Choosing operators to bound an observable: two Si–C σ bonds of dimethylsilane with its C1–Si–C3–H9 dihedral at 120°

Dimethylsilane (C₂H₈Si, SMILES C[SiH2]C, with its heavy atoms numbered from the left), turned about its Si–C3 bond so that the dihedral C1–Si–C3–H9 is 120° (from 60°). Bond lengths in Å: C1–Si, Si–C3 1.90. We keep 4 electrons in 4 localized RHF/def2-SVP orbitals, and freeze the other 30. Filled in the mean field: 1 = σ(C1–Si), 2 = σ(Si–C3). Empty: 3 = σ*(C1–Si), 4 = σ*(Si–C3).

Let a_p and b_p remove an up and a down electron from orbital p, and E_pq = a_p†a_q + b_p†b_q. Then H = Σ h_pq E_pq + ½ Σ (pq|rs) (E_pq E_rs − δ_qr E_ps) is defined by these rounded integrals, with h_pq = h_qp and (pq|rs) = (qp|rs) = (rs|pq). Any others are set to zero. That can drop small repulsion integrals, apart from their mean field, which we add to h. With that and the rounding, this H is only a model of the active space. Energies are in millihartree.
h11 = −1704, h22 = −1704, h33 = −1001, h44 = −1001, h12 = −71, h13 = 11, h14 = −44, h23 = 44, h24 = −11, h34 = 60
(11|11) = 602, (11|22) = 267, (11|33) = 469, (11|44) = 294, (22|22) = 602, (22|33) = 294, (22|44) = 469, (33|33) = 422, (33|44) = 309, (44|44) = 421
(12|12) = 4, (13|13) = 101, (14|14) = 12, (23|23) = 13, (24|24) = 101, (34|34) = 23
(11|12) = 5, (11|13) = 71, (11|14) = −6, (11|23) = −29, (11|24) = 43, (11|34) = −24, (22|12) = 5, (22|13) = −43, (22|14) = 29, (22|23) = 6, (22|24) = −70, (22|34) = −23, (33|12) = 4, (33|13) = 38, (33|14) = −2, (33|23) = −15, (33|24) = 42, (33|34) = −11, (44|12) = 4, (44|13) = −42, (44|14) = 15, (44|23) = 2, (44|24) = −38, (44|34) = −11
(12|13) = −8, (12|14) = 6, (12|23) = −6, (12|24) = 8, (12|34) = −7, (13|14) = −9, (13|23) = −3, (13|24) = −10, (13|34) = −5, (14|23) = −6, (14|24) = −3, (14|34) = −13, (23|24) = −9, (23|34) = 13, (24|34) = 5

E₀ is the lowest energy of this finite-basis H for 4 electrons with total spin 0. ⟨H⟩ is linear in the moments γ_pq = ⟨E_pq⟩ and Γ(pq|rs) = ⟨E_pq E_rs⟩ − δ_qr γ_ps, the spin-free one- and two-electron reduced density matrices (RDMs). As H is real, we can take the state to be real, with γ_pq = γ_qp and Γ(pq|rs) = Γ(rs|pq) = Γ(qp|sr). Minimizing ⟨H⟩ over all values of the moments that meet a chosen set of necessary conditions is a semidefinite program, and gives a lower bound (the variational 2-RDM method, or bootstrap).

Our operators are the excitations E_pq, the triplet excitations M_pq = √6 b_p†a_q, the singlet pairs S_pq = b_q a_p + b_p a_q, the triplet pairs T_pq = √6 a_q a_p, the hole pairs S† and T†, and c_p = √2 a_p and c†. The square roots only clear fractions. Averaging a state over all directions of its spin leaves γ and Γ unchanged, so we always do so, for trial states too. Then γ and Γ determine the averages of our operators' products. Normal ordering gives
⟨M_pq†M_rs⟩ = 3δ_pr γ_qs − Γ(qp|rs) − 2Γ(qs|rp)
⟨S_pq†S_rs⟩ = Γ(pr|qs) + Γ(ps|qr)
⟨T_pq†T_rs⟩ = Γ(pr|qs) − Γ(ps|qr)
For holes, add 2δ_pq w_rs + 2δ_rs w_pq − δ_ps w_rq − δ_rq w_ps to each Γ(pq|rs), where w = δ − γ.

The N-representability conditions that we impose are:
- Sum rules, two for the number of electrons and one for the total spin: Σ γ_pp = 4, Σ_r Γ(pq|rr) = 3γ_pq and Σ_r Γ(pr|rq) = 0.
- Box bounds: 0 ≤ γ_pp ≤ 2, 0 ≤ Γ(pp|qq) ≤ 4, and any other γ is within ±1 and Γ within ±2.
- ⟨A†A⟩ ≥ 0 for each single operator A above.
- The square O†O has ⟨O†O⟩ ≥ 0 for every real combination O of the operators in a chosen basis, so that their moment matrix ⟨A†B⟩ is positive semidefinite. It has a block for each type of operator, and the constant 1 counts as type E. Complete blocks give the P (S, T), Q (S†, T†) and G (E, M) conditions.

This H is small enough to diagonalize, so we do that first. To make a trial state, we take the main kets of the exact lowest state, and optimize and round their amplitudes. This trial state, which we don't normalize, gives an upper bound. In its kets, pq creates the singlet pair a_p†b_q† + a_q†b_p†, and pp creates a_p†b_p†.
ψ = 500|11 22⟩ − 39|22 33⟩ − 38|11 44⟩ − 3|11 33⟩ + 3|11 34⟩ − 3|12 33⟩ − 3|12 34⟩ − 3|12 44⟩ − 3|13 22⟩ + 3|22 34⟩ − 3|22 44⟩ + 3|33 44⟩
Its energy is U ≈ −4568.197, and its correlation energy, counted from its first ket, is 16.2. The orbitals hold 1.99, 1.99, 0.01 and 0.01 electrons. By the gap we mean U minus the lower bound, and by a gain or loss a rise or fall of the lower bound. We also solve with complete blocks beforehand, and use that bound and E₀ to judge our progress and decide when to stop.

We want to bound X = γ11 in the lowest state with this number and spin. It is the number of electrons in orbital 1, and is 1.9873 in ψ. That lowest state has ⟨H⟩ ≤ U, so we add that to the conditions, and find the least and the greatest X that they allow. We start from 41 operators, add 6 by a greedy search for the energy's bound, and drop 12 that add little to it. That gives this basis:
Block E: 1, E11, E13, E22, E24, E31, E33, E42
Block M: all but M12, M14, M22, M32, M34 and M41
Block S: all but S12 and S23
Block S†: all but S14†, S23† and S34†
Block T†: T13†, T24†

We first find the interval that complete blocks allow, so that we can stop if ours gets nearly as narrow. At each step we look for single operators or groups of up to three that would rule out the solution at either end, and shortlist them by cheap estimates that use ψ. We try each candidate by solving for both ends again, and keep the one that narrows the interval most per operator. Those that we show or work through are picked afterwards: the winner, the best for each end and for the energy, and a sample that favours the better ones. We give each with the lowest eigenvalue that its block would have at each end's solution, and with what it would gain for the energy's own lower bound. The ends are rounded outwards, and their rises and falls follow from the rounded ends. Choices are made before rounding, and ties or very near ties are broken arbitrarily. Gains, losses and computed bounds follow from the rounded gaps, so a very small gain or loss shows as zero. Moments, matrix entries, weights and other diagnostics are each rounded from unrounded values, so they can disagree in the last digits, or show as zero when small. Numbers are computed in floating point unless they are called proved. Proved bounds are also rounded outwards, and the proof rounds U up. By the minimizer we mean the optimal moments, taken near their analytic centre if they aren't unique.

Step 1. Now 1.9541 ≤ X ≤ 1.9969, and the gap is 4.53. We try 23 candidates, and show 6.
The solution with the least X has Γ(12|42) = −0.053 (0.00 in ψ; coefficient 16 in ⟨H⟩, counting every term with this moment), γ22 = 1.978, γ44 = 0.024, Γ(11|22) = 3.90, Γ(12|21) = −1.95, Γ(22|44) = 0.004 and Γ(24|42) = 0.00. For O = M24 − 0.9 M12,
⟨O†O⟩ = [3γ44 − 2Γ(22|44) − Γ(24|42)] + 0.81[3γ22 − 2Γ(11|22) − Γ(12|21)] + 5.4Γ(12|42) = 0.064 + 0.068 − 0.286 = −0.154, against 0.065 in ψ.
add | eigenvalue at the least X | at the greatest | rise of the least X | fall of the greatest | gain for the energy
E12 | −0.043 | −0.022 | 0.0032 | 0.0002 | 0.62
M12 | −0.13 | −0.067 | 0.0081 | 0.0006 | 1.52
M32 | −0.043 | −0.0077 | 0.0070 | 0.0007 | 1.46
S14† | −0.092 | −0.045 | 0.0073 | 0.0006 | 1.41
S34† | −0.034 | −0.0068 | 0.0063 | 0.0005 | 1.02
T14†, T23† | −0.053 | −0.011 | 0.0087 | 0.0011 | 1.83
We keep M12, which moves an electron from σ(Si–C3) to σ(C1–Si) and flips its spin.

Step 2. Now 1.9622 ≤ X ≤ 1.9963, and the gap is 3.01. We try 22 candidates, and show 8.
The solution with the least X has Γ(23|24) = 0.10 (0.01 in ψ; coefficient −18 in ⟨H⟩) and Γ(22|22) = 1.979 (1.988 in ψ). For A = S22†, B = S34† and C = S44†,
⟨A†A⟩ = 4 − 4γ22 + 2Γ(22|22) = 0.031
⟨A†B⟩ = 2Γ(23|24) = 0.20, ⟨B†B⟩ = 2 − γ33 − γ44 + Γ(33|44) + Γ(34|43) = 1.96
⟨A†C⟩ = 2Γ(24|24) = −0.35, ⟨B†C⟩ = −2γ34 + 2Γ(34|44) = 0.01, ⟨C†C⟩ = 4 − 4γ44 + 2Γ(44|44) = 3.96
So O = A − 0.1B + 0.1C has ⟨O†O⟩ = −0.020, against 0.018 in ψ.
add | at the least | at the greatest | rise | fall | energy
E12, E34 | −0.020 | −0.0037 | 0.0056 | 0.0006 | 0.77
E14 | −0.0062 | −0.0012 | 0.0013 | 0.0002 | 0.19
E32 | −0.0088 | −0.0013 | 0.0048 | 0.0004 | 0.71
E43 | −0.0072 | −0.0015 | 0.0025 | 0.0003 | 0.41
M32 | −0.028 | −0.0046 | 0.0057 | 0.0006 | 0.85
M41 | −0.015 | −0.0026 | 0.0020 | 0.0002 | 0.23
S12 | −0.019 | −0.0032 | 0.0034 | 0.0004 | 0.41
S34† | −0.032 | −0.0064 | 0.0074 | 0.0009 | 1.05
We keep S34†, which puts a singlet pair into σ*(C1–Si) and σ*(Si–C3).

Step 3. Now 1.9696 ≤ X ≤ 1.9954, and the gap is 1.956. We try 20 candidates, and show 7.
The solution with the least X has Γ(13|13) = −0.23 (−0.15 in ψ; coefficient 101 in ⟨H⟩) and Γ(12|43) = 0.025 (0.003 in ψ; coefficient −14 in ⟨H⟩). For A = M13, B = M24, C = M31 and D = M32,
⟨A†A⟩ = 3γ33 − 2Γ(11|33) − Γ(13|31) = 0.0880
⟨A†B⟩ = −2Γ(12|43) − Γ(13|42) = −0.0367, ⟨B†B⟩ = 3γ44 − 2Γ(22|44) − Γ(24|42) = 0.047
⟨A†C⟩ = −3Γ(13|13) = 0.690, ⟨B†C⟩ = −Γ(13|24) − 2Γ(14|23) = −0.189, ⟨C†C⟩ = 3γ11 − 2Γ(11|33) − Γ(13|31) = 5.91
⟨A†D⟩ = −3Γ(13|23) = −0.149, ⟨B†D⟩ = −3Γ(23|24) = −0.10, ⟨C†D⟩ = 3γ12 − 2Γ(12|33) − Γ(13|32) = 0.00, ⟨D†D⟩ = 3γ22 − 2Γ(22|33) − Γ(23|32) = 5.89
So O = A + 0.4B − 0.1C + 0.03D has ⟨O†O⟩ = −0.0037, against 0.010 in ψ.
add | at the least | at the greatest | rise | fall | energy
E21, E43 | −0.017 | −0.0054 | 0.0041 | 0.0007 | 0.607
M14 | −0.0058 | −0.0036 | 0.0008 | 0.0002 | 0.188
M32 | −0.0056 | −0.0018 | 0.0016 | 0.0002 | 0.262
M41 | −0.0087 | −0.0019 | 0.0019 | 0.0003 | 0.304
S12 | −0.014 | −0.0039 | 0.0018 | 0.0002 | 0.239
S23 | −0.0072 | −0.0027 | 0.0010 | 0.0002 | 0.138
T14† | −0.010 | −0.0039 | 0.0010 | 0.0001 | 0.143
We keep E21 and E43.

Step 4. Now 1.9737 ≤ X ≤ 1.9947, and the gap is 1.349. We try 21 candidates, and show 9.
The solution with the least X has Γ(44|44) = 0.0146 (0.0117 in ψ). For A = M44, B = M34 and C = M42,
⟨A†A⟩ = 3γ44 − 3Γ(44|44) = 0.00118
⟨A†B⟩ = −3Γ(34|44) = 0.0073, ⟨B†B⟩ = 3γ44 − 2Γ(33|44) − Γ(34|43) = 0.032
⟨A†C⟩ = 3γ24 − 3Γ(24|44) = 0.037, ⟨B†C⟩ = −3Γ(24|34) = 0.00, ⟨C†C⟩ = 3γ22 − 2Γ(22|44) − Γ(24|42) = 5.95
So O = A − 0.2B − 0.01C has ⟨O†O⟩ = −0.00061, against 0.0019 in ψ.
add | at the least | at the greatest | rise | fall | energy
E12, E34 | −0.0057 | −0.0024 | 0.0034 | 0.0010 | 0.507
E14 | −0.0010 | −0.00039 | 0.0004 | 0.0001 | 0.069
E34 | −0.0013 | −0.00036 | 0.0004 | 0.0002 | 0.076
M14 | −0.0057 | −0.0042 | 0.0003 | 0.0001 | 0.058
M34 | −0.0021 | −0.00068 | 0.0003 | 0.0001 | 0.040
M41 | −0.0066 | −0.0020 | 0.0009 | 0.0002 | 0.114
S12 | −0.0056 | −0.0015 | 0.0008 | 0.0002 | 0.108
S14† | −0.0032 | −0.0021 | 0.0008 | 0.0001 | 0.098
T14† | −0.0026 | −0.00017 | 0.0004 | 0.0000 | 0.021
We keep E12 and E34.

Step 5. Now 1.9771 ≤ X ≤ 1.9937, and the gap is 0.842. We try 21 candidates, and show 5.
The solution with the least X has Γ(13|13) = −0.21 (−0.15 in ψ; coefficient 101 in ⟨H⟩). For A = M13, B = M24, C = M31 and D = M32,
⟨A†A⟩ = 3γ33 − 2Γ(11|33) − Γ(13|31) = 0.06669
⟨A†B⟩ = −2Γ(12|43) − Γ(13|42) = −0.0150, ⟨B†B⟩ = 3γ44 − 2Γ(22|44) − Γ(24|42) = 0.039
⟨A†C⟩ = −3Γ(13|13) = 0.6218, ⟨B†C⟩ = −Γ(13|24) − 2Γ(14|23) = −0.084, ⟨C†C⟩ = 3γ11 − 2Γ(11|33) − Γ(13|31) = 5.929
⟨A†D⟩ = −3Γ(13|23) = −0.075, ⟨B†D⟩ = −3Γ(23|24) = −0.06, ⟨C†D⟩ = 3γ12 − 2Γ(12|33) − Γ(13|32) = 0.00, ⟨D†D⟩ = 3γ22 − 2Γ(22|33) − Γ(23|32) = 5.90
So O = A + 0.18B − 0.1C + 0.01D has ⟨O†O⟩ = −0.00062, against 0.0039 in ψ.
add | at the least | at the greatest | rise | fall | energy
M34 | −0.0020 | −0.00057 | 0.0009 | 0.0002 | 0.095
E23 | −0.0030 | −0.0011 | 0.0008 | 0.0003 | 0.087
E41 | −0.00048 | −0.00018 | 0.0003 | 0.0001 | 0.023
M32 | −0.0015 | −0.00065 | 0.0004 | 0.0001 | 0.038
S14† | −0.0016 | −0.00066 | 0.0005 | 0.0001 | 0.048
We keep M34, which moves an electron from σ*(Si–C3) to σ*(C1–Si) and flips its spin.

Step 6. Now 1.9780 ≤ X ≤ 1.9935, and the gap is 0.747. We try 21 candidates, and show 5.
The solution with the greatest X has Γ(24|42) = 0.0001 (−0.0003 in ψ; coefficient 101 in ⟨H⟩) and Γ(22|44) = 0.00026 (0.00057 in ψ). For A = T24, B = T14 and C = T23,
⟨A†A⟩ = Γ(22|44) − Γ(24|42) = 0.00017
⟨A†B⟩ = Γ(12|44) − Γ(14|42) = 0.00303, ⟨B†B⟩ = Γ(11|44) − Γ(14|41) = 0.034
⟨A†C⟩ = Γ(22|34) − Γ(23|42) = −0.00015, ⟨B†C⟩ = Γ(12|43) − Γ(13|42) = 0.0088, ⟨C†C⟩ = Γ(22|33) − Γ(23|32) = 0.016
So O = A − 0.1B + 0.1C has ⟨O†O⟩ = −0.00014, against 0.00046 in ψ.
add | at the least | at the greatest | rise | fall | energy
E14 | −0.0011 | −0.00053 | 0.0005 | 0.0002 | 0.056
E14, E23 | −0.0019 | −0.0011 | 0.0015 | 0.0006 | 0.178
E23 | −0.0011 | −0.00090 | 0.0003 | 0.0002 | 0.051
S23† | −0.00047 | −0.00020 | 0.0002 | 0.0001 | 0.027
T14, T23, T24 | 0.0007 | −0.00016 | 0.0000 | 0.0000 | 0.000
We keep E14 and E23.

Step 7. Now 1.97953 ≤ X ≤ 1.99289, and the gap is 0.569. We try 20 candidates, and show 6.
The solution with the least X has Γ(13|13) = −0.20 (−0.15 in ψ; coefficient 101 in ⟨H⟩). For A = S33, B = S34, C = S11 and D = S12,
⟨A†A⟩ = 2Γ(33|33) = 0.03951
⟨A†B⟩ = 2Γ(33|34) = −0.00354, ⟨B†B⟩ = Γ(33|44) + Γ(34|43) = 0.0017
⟨A†C⟩ = 2Γ(13|13) = −0.3911, ⟨B†C⟩ = 2Γ(13|14) = 0.0374, ⟨C†C⟩ = 2Γ(11|11) = 3.958
⟨A†D⟩ = 2Γ(13|23) = 0.0417, ⟨B†D⟩ = Γ(13|24) + Γ(14|23) = 0.043, ⟨C†D⟩ = 2Γ(11|12) = 0.003, ⟨D†D⟩ = Γ(11|22) + Γ(12|21) = 1.97
So O = A + 0.7B + 0.09C − 0.04D has ⟨O†O⟩ = −0.00085, against 0.0018 in ψ.
add | at the least | at the greatest | rise | fall | energy
E32 | −0.00037 | −0.00023 | 0.00034 | 0.00018 | 0.044
E32, E41 | −0.00064 | −0.00027 | 0.00091 | 0.00031 | 0.091
E41 | −0.00040 | −0.00013 | 0.00049 | 0.00012 | 0.044
M14 | −0.00037 | −0.00010 | 0.00008 | 0.00003 | 0.008
S12 | −0.0014 | −0.00039 | 0.00020 | 0.00004 | 0.013
S14† | −0.00058 | −0.00011 | 0.00026 | 0.00002 | 0.017
We keep E32 and E41.

Step 8. Now 1.98044 ≤ X ≤ 1.99258, and the gap is 0.478. We try 15 candidates, and show 7.
The solution with the least X has Γ(24|24) = −0.156 (−0.151 in ψ; coefficient 101 in ⟨H⟩) and Γ(12|43) = 0.007 (0.003 in ψ; coefficient −14 in ⟨H⟩). For A = M24, B = M13, C = M42 and D = M41,
⟨A†A⟩ = 3γ44 − 2Γ(22|44) − Γ(24|42) = 0.03751
⟨A†B⟩ = −2Γ(12|43) − Γ(13|42) = −0.01193, ⟨B†B⟩ = 3γ33 − 2Γ(11|33) − Γ(13|31) = 0.057
⟨A†C⟩ = −3Γ(24|24) = 0.46752, ⟨B†C⟩ = −Γ(13|24) − 2Γ(14|23) = −0.0685, ⟨C†C⟩ = 3γ22 − 2Γ(22|44) − Γ(24|42) = 5.960
⟨A†D⟩ = −3Γ(14|24) = −0.0338, ⟨B†D⟩ = −3Γ(13|14) = −0.039, ⟨C†D⟩ = 3γ12 − 2Γ(12|44) − Γ(14|42) = 0.00, ⟨D†D⟩ = 3γ11 − 2Γ(11|44) − Γ(14|41) = 5.91
So O = A + 0.1B − 0.077C + 0.007D has ⟨O†O⟩ = −0.00015, against 0.00031 in ψ.
add | at the least | at the greatest | rise | fall | energy
M32 | −0.00056 | −0.00029 | 0.00020 | 0.00007 | 0.021
M41 | −0.00069 | −0.00032 | 0.00022 | 0.00007 | 0.020
S12 | −0.00068 | −0.00011 | 0.00005 | 0.00002 | 0.002
T13, T23, T24 | −0.00053 | −0.00010 | 0.00012 | 0.00002 | 0.007
T14† | −0.00053 | −0.00010 | 0.00012 | 0.00002 | 0.007
T14†, T23† | −0.00093 | −0.00039 | 0.00020 | 0.00007 | 0.017
T23† | −0.00022 | −0.00020 | 0.00005 | 0.00003 | 0.006
We keep M41, which moves an electron from σ(C1–Si) to σ*(Si–C3) and flips its spin.

We have added 12 operators. We stop here, because little is left to gain in this way. A greedy search for the energy's bound, in which we allow larger groups, would have added the same ones.
basis | least X | greatest X | energy's gap
chosen for X | 1.9806 | 1.9926 | 0.458
complete | 1.9811 | 1.9924 | 0.411

For a proof, we bound H + fX from below with our basis, where 1/|f| is about the multiplier of the energy condition at each end. The certificates, rounded to rational numbers and verified in exact arithmetic, prove that in every state with this number and spin:
⟨H⟩ + 130X ≥ −4310.712, so ⟨H⟩ ≤ −4568.197 gives X ≥ 1.9806.
⟨H⟩ − 200X ≥ −4966.699, so ⟨H⟩ ≤ −4568.197 gives X ≤ 1.9926.
So we have proved 1.9806 ≤ X ≤ 1.9926 in the lowest state of this H with this number and spin. The exact state from our earlier diagonalization has X ≈ 1.9876.